He⁺ in a spherical cavity with a screening cloud: Temple and Lehmann bounds

In atomic units, H = −½∇² − 2/r + 0.75 − 0.0625r² acts in the 3D continuum region r < 2, with ψ = 0 at r = 2. The terms after the first two are the potential of a uniform cloud of charge −1 that fills the ball. Enclose E, the lowest level with ℓ = 1. Levels are counted within that sector.

Bounds, including intermediate ones, are rounded outwards (lower ones down, upper ones up). Gaps and percentages come from the printed numbers.

If E < ρ ≤ E₂, the second level, then (H − E)(H − ρ) ≥ 0. That gives Temple's E ≥ ⟨H⟩ − variance/(ρ − ⟨H⟩) whenever ⟨H⟩ < ρ. The terms 0.75 − 0.0625r² are at least 0.5. Removing the wall at r = 2 lowers every level, to the Coulomb level n = 1 + 2 = 3, so E₂ ≥ −2²/(2·3²) + 0.5 ≥ 0.2777. A share 0.26 of the kinetic energy holds −2/r above its level n = 2, −0.5/0.26. The other 0.74 sees the empty cavity, whose second level exceeds 7.459, so E₂ ≥ 0.74·7.459 − 0.5/0.26 + 0.5 ≥ 4.096. The tangent 2/r ≤ (5/8)/r² + 8/5 turns the empty cavity's Bessel order 3/2 into 1. That function's second positive zero exceeds 7.015, so E₂ ≥ 7.015²/8 − 8/5 + 0.5 ≥ 5.051. Rounding down, take ρ = 5.

Put r = 2x and write the radial function as r f(x). On 0 < x < 1,
  Hf = [−x f″ − 4f′ − (8 − 6x + 2x³)f]/(8x).
The measure is x⁴ dx, and f needs f(1) = 0. The first three basis functions are
  f₁ = 1 − x,  Hf₁ = −(1/2)/x + 7/4 − (3/4)x − (1/4)x² + (1/4)x³
  f₂ = x − x²,  Hf₂ = −(1/2)/x + 1/4 + (7/4)x − (3/4)x² − (1/4)x³ + (1/4)x⁴
  f₃ = x² − x³,  Hf₃ = −5/4 + (5/4)x + (7/4)x² − (3/4)x³ − (1/4)x⁴ + (1/4)x⁵
i, j | ⟨fᵢ, fⱼ⟩ | ⟨fᵢ, Hfⱼ⟩ | ⟨Hfᵢ, Hfⱼ⟩
1, 1 | 1/105 | 73/5040 | 1039/22176
1, 2 | 1/168 | 11/1008 | 5989/110880
2, 2 | 1/252 | 533/55440 | 33133/480480
1, 3 | 1/252 | 467/55440 | 32867/576576
2, 3 | 1/360 | 113/13860 | 110329/1441440
3, 3 | 1/495 | 1063/144144 | 127993/1441440

Alone, f₁ has ⟨H⟩ = 73/48 ≈ 1.5208 and variance 2.6066. Subtracting 2.6066/3.4792 ≈ 0.7492 gives E ≥ 0.771.
The 2×2 secular equation 330ε² − 2672ε + 2817 = 0 has roots 1.2461 and 6.8510 (rounded up), so E ≤ 1.2461. Lehmann's vector, which maximizes the Temple bound, is near
  f = 3f₁ − 2f₂ = 3 − 5x + 2x²,
  Hf = −(1/2)/x + 19/4 − (23/4)x + (3/4)x² + (5/4)x³ − ½x⁴,
with ⟨H⟩ = 2099/1672 ≈ 1.2554 and variance 0.06017. Subtracting 0.06017/3.745 ≈ 0.0161 gives E ≥ 1.2393.
The 3×3 secular equation 50336ε³ − 1174096ε² + 6109224ε − 5874993 = 0 has roots 1.2426, 5.7517 and 16.331 (rounded up), so E ≤ 1.2426. Lehmann's vector is near
  f = 608f₁ − 613f₂ + 156f₃ = 608 − 1221x + 769x² − 156x³,
  Hf = (5/2)/x + 2863/4 − (5335/4)x + (2323/4)x² + (753/4)x³ − (769/4)x⁴ + 39x⁵,
with ⟨H⟩ ≈ 1.242589550 and variance 6.399e-6. Subtracting 6.399e-6/3.757 ≈ 0.000001703 gives E ≥ 1.24258784.

More polynomials close the gap, which is given relative to Δ = E₂ − E ≈ 4.47:
functions | Ritz upper | Temple with Ritz's vector | Lehmann lower | gap/Δ | seconds
1 | 1.53 | 0.77 | 0.77 | 0.17 | 0.002
2 | 1.2461 | 1.2248 | 1.2397 | 0.0014 | 0.003
3 | 1.2425892 | 1.2425866 | 1.2425880 | 2.7e-7 | 0.007
4 | 1.24258911 | 1.24258821 | 1.24258850 | 1.4e-7 | 0.005
6 | 1.2425890394 | 1.2425890295 | 1.2425890347 | 1.1e-9 | 0.008

The lower bound that each floor gives, with three functions (the last is min Hψ/ψ for a polynomial with one node):
floor | ρ | Lehmann
free atom | 0.2777 | no bound
shared kinetic energy | 4.096 | 1.24258758
inverse-square tangent | 5.051 | 1.24258804
local energy | 5.7 | 1.24258825
At ρ = 5, raising the lower bound from 1.2425880 to 1.2425890347 closes 86% of the 3-function gap.

The sector's lowest level of H + g/r is concave in g, with slope ⟨1/r⟩. Local-energy bounds put it above 1.34495 at g = 0.1, above 1.13951 at g = −0.1 and below 1.24259 at g = 0. The two chords give 1.0236 ≤ ⟨1/r⟩ ≤ 1.0308.